Uncertainty principles compared for a quadratic-plus-quartic potential in two dimensions

(a) A particle in two dimensions has H = −∇² + V with V = 9r⁴ + r²/2 (ħ²/2m = 1). E₀ is its lowest energy. Find which inequalities for the kinetic energy T bound E₀, and how well.
(b) As in (a), with V = 9r⁴ + 9r².

Bounds are rounded outwards (lower ones down, upper ones up). Gaps and percentages come from the rounded numbers as printed.

(a) The ground state has no node, so work among radial states. Here ∇²ψ = ψ″ + ψ′/r, with weight r.

The radial field r^q has divergence (q + 1)r^(q − 1), so Cauchy–Schwarz gives 4T⟨r^(2q)⟩ ≥ (q + 1)²⟨r^(q − 1)⟩². The power means ⟨r^k⟩^(1/k) grow with k.

Hardy, q = −1. T ≥ 0, so H ≥ U = 9r⁴ + r²/2, and
  U = 9r⁴ + r²/2 ≥ 0
gives E₀ ≥ 0.

Coulomb, q = 0. With s = 1/⟨1/r⟩, T ≥ 1/(4s²), while ⟨r⁴⟩ ≥ s⁴ and ⟨r²⟩ ≥ s². So ⟨H⟩ ≥ F = 9s⁴ + s²/2 + 1/(4s²), and
  s²(F − 5/3) = 9s⁶ + s⁴/2 − 5s²/3 + 1/4 = 9s²(s² − 1/4)² + 5(s² − 107/480)² + 71/46080 ≥ 0
gives E₀ ≥ 5/3 > 1.666.

Heisenberg, q = 1. With s = √⟨r²⟩, T ≥ 1/s², while ⟨r⁴⟩ ≥ s⁴ and ⟨r²⟩ = s². So ⟨H⟩ ≥ F = 9s⁴ + s²/2 + 1/s², and
  s²(F − 131/32) = 9s⁶ + s⁴/2 − 131s²/32 + 1 = (s² − 3/8)²(9s² + 227/32) + (5/32)(s² − 1/8)² ≥ 0
gives E₀ ≥ 131/32 > 4.093.

Upper bound. The mean energy of any trial state is at least E₀. The state ψ = e^(−ar²/2) has ⟨rⁿ⁺²⟩/⟨rⁿ⟩ = (n + 2)/(2a), and kinetic energy a. So ⟨H⟩ = a + 18/a² + 1/(2a), which has a minimum near a = 3.35, and a = 7/2 gives E₀ ≤ 7/2 + 72/49 + 1/7 = 501/98 < 5.113.

A more flexible state does better. Take ψ = (1 + 3r²/2)φ with φ = e^(−5r²/2), so that ψ′/φ = −15r³/2 − 2r. Averaging over the normalized φ², ⟨rⁿ⁺²⟩/⟨rⁿ⟩ = (n + 2)/10, so ⟨r²⟩ = 1/5, ⟨r⁴⟩ = 2/25, ⟨r⁶⟩ = 6/125 and ⟨r⁸⟩ = 24/625. Then
  norm = ⟨9r⁴/4 + 3r² + 1⟩ = 9/50 + 3/5 + 1 = 89/50
  kinetic = ⟨225r⁶/4 + 30r⁴ + 4r²⟩ = 27/10 + 12/5 + 4/5 = 59/10
  potential = ⟨81r⁸/4 + 225r⁶/8 + 21r⁴/2 + r²/2⟩ = 486/625 + 27/20 + 21/25 + 1/10 = 7669/2500
and E₀ ≤ (59/10 + 7669/2500)/(89/50) = 22419/4450 < 5.038.

So 4.093 ≤ E₀ ≤ 5.038, a gap of 19% of the zero-point energy. Numerically (uncertified) E₀ ≈ 5.0327. On the same scale the lower bounds 0.000, 1.666 and 4.093 miss it by 100%, 67% and 19%, and the upper bounds 5.113 and 5.038 by 1.6% and 0.11%.

(b) Hardy, q = −1. T ≥ 0, so H ≥ U = 9r⁴ + 9r², and
  U = 9r⁴ + 9r² ≥ 0
gives E₀ ≥ 0.

Coulomb, q = 0. With s = 1/⟨1/r⟩, T ≥ 1/(4s²), while ⟨r⁴⟩ ≥ s⁴ and ⟨r²⟩ ≥ s². So ⟨H⟩ ≥ F = 9s⁴ + 9s² + 1/(4s²), and
  s²(F − 16/5) = 9s⁶ + 9s⁴ − 16s²/5 + 1/4 = 9s²(s² − 1/6)² + 12(s² − 23/160)² + 13/6400 ≥ 0
gives E₀ ≥ 16/5 = 3.2.

Heisenberg, q = 1. With s = √⟨r²⟩, T ≥ 1/s², while ⟨r⁴⟩ ≥ s⁴ and ⟨r²⟩ = s². So ⟨H⟩ ≥ F = 9s⁴ + 9s² + 1/s², and
  s²(F − 27/4) = 9s⁶ + 9s⁴ − 27s²/4 + 1 = 9s²(s² − 1/4)² + (27/2)(s² − 13/48)² + 5/512 ≥ 0
gives E₀ ≥ 27/4 = 6.75.

Upper bound. The state ψ = e^(−ar²/2) has ⟨rⁿ⁺²⟩/⟨rⁿ⟩ = (n + 2)/(2a), and kinetic energy a. So ⟨H⟩ = a + 18/a² + 9/a, which has a minimum near a = 4.19, and a = 4 gives E₀ ≤ 4 + 9/8 + 9/4 = 59/8 = 7.375.

A more flexible state does better. Take ψ = (1 + 4r²/3)φ with φ = e^(−3r²), so that ψ′/φ = −8r³ − 10r/3. Averaging over the normalized φ², ⟨rⁿ⁺²⟩/⟨rⁿ⟩ = (n + 2)/12, so ⟨r²⟩ = 1/6, ⟨r⁴⟩ = 1/18, ⟨r⁶⟩ = 1/36 and ⟨r⁸⟩ = 1/54. Then
  norm = ⟨16r⁴/9 + 8r²/3 + 1⟩ = 8/81 + 4/9 + 1 = 125/81
  kinetic = ⟨64r⁶ + 160r⁴/3 + 100r²/9⟩ = 16/9 + 80/27 + 50/27 = 178/27
  potential = ⟨16r⁸ + 40r⁶ + 33r⁴ + 9r²⟩ = 8/27 + 10/9 + 11/6 + 3/2 = 128/27
and E₀ ≤ (178/27 + 128/27)/(125/81) = 918/125 = 7.344.

So 6.750 ≤ E₀ ≤ 7.344, a gap of 8.1% of the zero-point energy. Numerically (uncertified) E₀ ≈ 7.3377. On the same scale the lower bounds 0.000, 3.200 and 6.750 miss it by 100%, 56% and 8.0%, and the upper bounds 7.375 and 7.344 by 0.51% and 0.086%.